Closed-walk bounds for the Γ-matrix Kitaev model on a bond-depleted diamond lattice, K = (1, 1, 1, 1)

Spins 3/2, each with five anticommuting Hermitian matrices Γ that square to 1, sit on an infinite diamond lattice with 1/8 of its bonds removed. Its 3D cell has eight sites (A1 to A4, B1, B2, C1, C2), and C2(0,1,1) is C2 shifted by (0,1,1) cells. Each cell's 14 bonds form four symmetry classes:
class 1, K₁ = 1: A1–C1, A2–C2, A3–C1, A4–C2(0,1,1) (making three-site paths)
class 2, K₂ = 1: A1–B2(0,−1,0), A2–B1, A3–B2(0,0,1), A4–B1 (making three-site paths)
class 3, K₃ = 1: A1–A2, A1–A2(1,0,0), A3–A4, A3–A4(1,0,0) (making chains)
class 4, K₄ = 1: B1–B2, B1–B2(−1,0,0) (making chains)
A site uses a different Γ for each of its bonds in H = Σ K ΓᵢΓⱼ. Bound the ground-state energy per site, e, without assuming a flux sector.

Bounds are rounded outwards (lower ones down, upper ones up). Gaps come from the printed bounds.

Kitaev's mapping turns H into free Majorana fermions with conserved bond signs uᵢⱼ = −uⱼᵢ = ±1. For the best signs, e = −⟨|ε|⟩/2, averaged over the eigenvalues ε of Mᵢⱼ = iKuᵢⱼ. Row sums show |ε| ≤ 4. The moments μₙ = ⟨εⁿ⟩ count closed walks, and odd loops cancel against their reverses. Let w₁, w₂, w₃, w₄, w₅ be the mean product of iu around these loops, from −1 (π flux) to 1:
w₁: A1–A2–B1–A4–A3–C1, four hexagons a cell
w₂: A1–A2–B1–B2–B1(1,0,0)–A2(1,0,0), four hexagons a cell
w₃: A1–C1–A3–A4–B1–B2–B1(1,0,0)–A2(1,0,0), four octagons a cell
w₄: A1–A2–B1–A4–A3–A4(1,0,0)–B1(1,0,0)–A2(1,0,0), two octagons a cell
w₅: A1–C1–A3–A4(1,0,0)–A3(1,0,0)–C1(1,0,0)–A1(1,0,0)–A2(1,0,0), two octagons a cell
With ΣK² = 4 at A1, 4 at B1 and 2 at C1,
  μ₂ = 7/2
  μ₄ = 45/2
  μ₆ = 173 + 6w₁ + 6w₂
  μ₈ = 2901/2 + 128w₁ + 144w₂ + 8w₃ + 4w₄ + 4w₅
  μ₁₀ = 12811 + 1930w₁ + 2370w₂ + 220w₃ + 120w₄ + 100w₅ + 115v
where −1 ≤ v ≤ 1 averages the 46 further loops a cell that 10 steps can trace.

Cauchy–Schwarz gives e ≥ −√μ₂/2 ≥ −0.9355. An even polynomial that touches t = |ε| from above at 1 and 3 uses more:
  171 + 235t² − 23t⁴ + t⁶ − 384t = (t − 1)²(t − 3)²(19 + 8t + t²) ≥ 0.
Averaging gives 384⟨|ε|⟩ ≤ 649 + 6w₁ + 6w₂, which is at most 661, at w₁ = 1 and w₂ = 1. So e ≥ −661/768 > −0.8607.

For a trial sector, take u = 1 along each bond as listed, but −1 on A1–C1 and A2–B1, repeated in every cell. Then w₁ = 1, w₂ = 1, w₃ = 1, w₄ = 1 and w₅ = 1, and this sector has μ₄ = 45/2 and μ₆ = 185. Hölder's inequality gives e ≤ −√(μ₂³/μ₄)/2 ≤ −0.6902, and polynomials under |ε| of degree 8, 12 and 32 give −0.7712, −0.7922 and −0.8166. An uncertified band sum is −0.8212.

Any even polynomial above |ε| on [0, 4] bounds e from below once every loop is given its worst flux. A linear program picks one of each degree, and Sturm's theorem checks it. The last two columns describe the uncertified optimum, and like the gap they use the loop relations.
degree | loop types | e ≥ | with loop relations | relative gap to −0.8166 | touches at t | w₁, w₂, w₃, w₄
2 | 0 | −0.9355 | −0.9355 | 15% | 1.9 | –
4 | 0 | −0.8913 | −0.8913 | 9.1% | 1.6, 4.0 | –
6 | 2 | −0.8550 | −0.8550 | 4.7% | 1.3, 3.0 | 1, 1
8 | 5 | −0.8495 | −0.8472 | 3.7% | 1.1, 2.7, 4.0 | 1, 1, 1, 1
10 | 15 | −0.8419 | −0.8363 | 2.4% | 0.9, 2.2, 3.3 | 1, 1, 1, 1
12 | 42 | −0.8414 | −0.8331 | 2.0% | 0.8, 2.1, 3.2, 4.0 | 1, 1, 1, 1
14 | 174 | −0.8412 | −0.8288 | 1.5% | 0.7, 1.8, 2.8, 3.5 | 1, 1, 1, 1
Two loops of type 1 merge into one of type 4, whose sign is their product. That relation requires 2w₁ − w₄ ≤ 1. Without the relations, the optimum at degree 8 has w₁ = 1 and w₄ = −1, which makes the left side 3.

The best lower bound is the table's entry for degree 14 with loop relations, from a separate polynomial that isn't printed. So −0.8288 ≤ e ≤ −0.8166. The 0.0122 between the bounds is too wide for this energy argument to fix the sign of w₁, w₂ or w₃. Only w₁, w₂ and w₃ were tested in this way.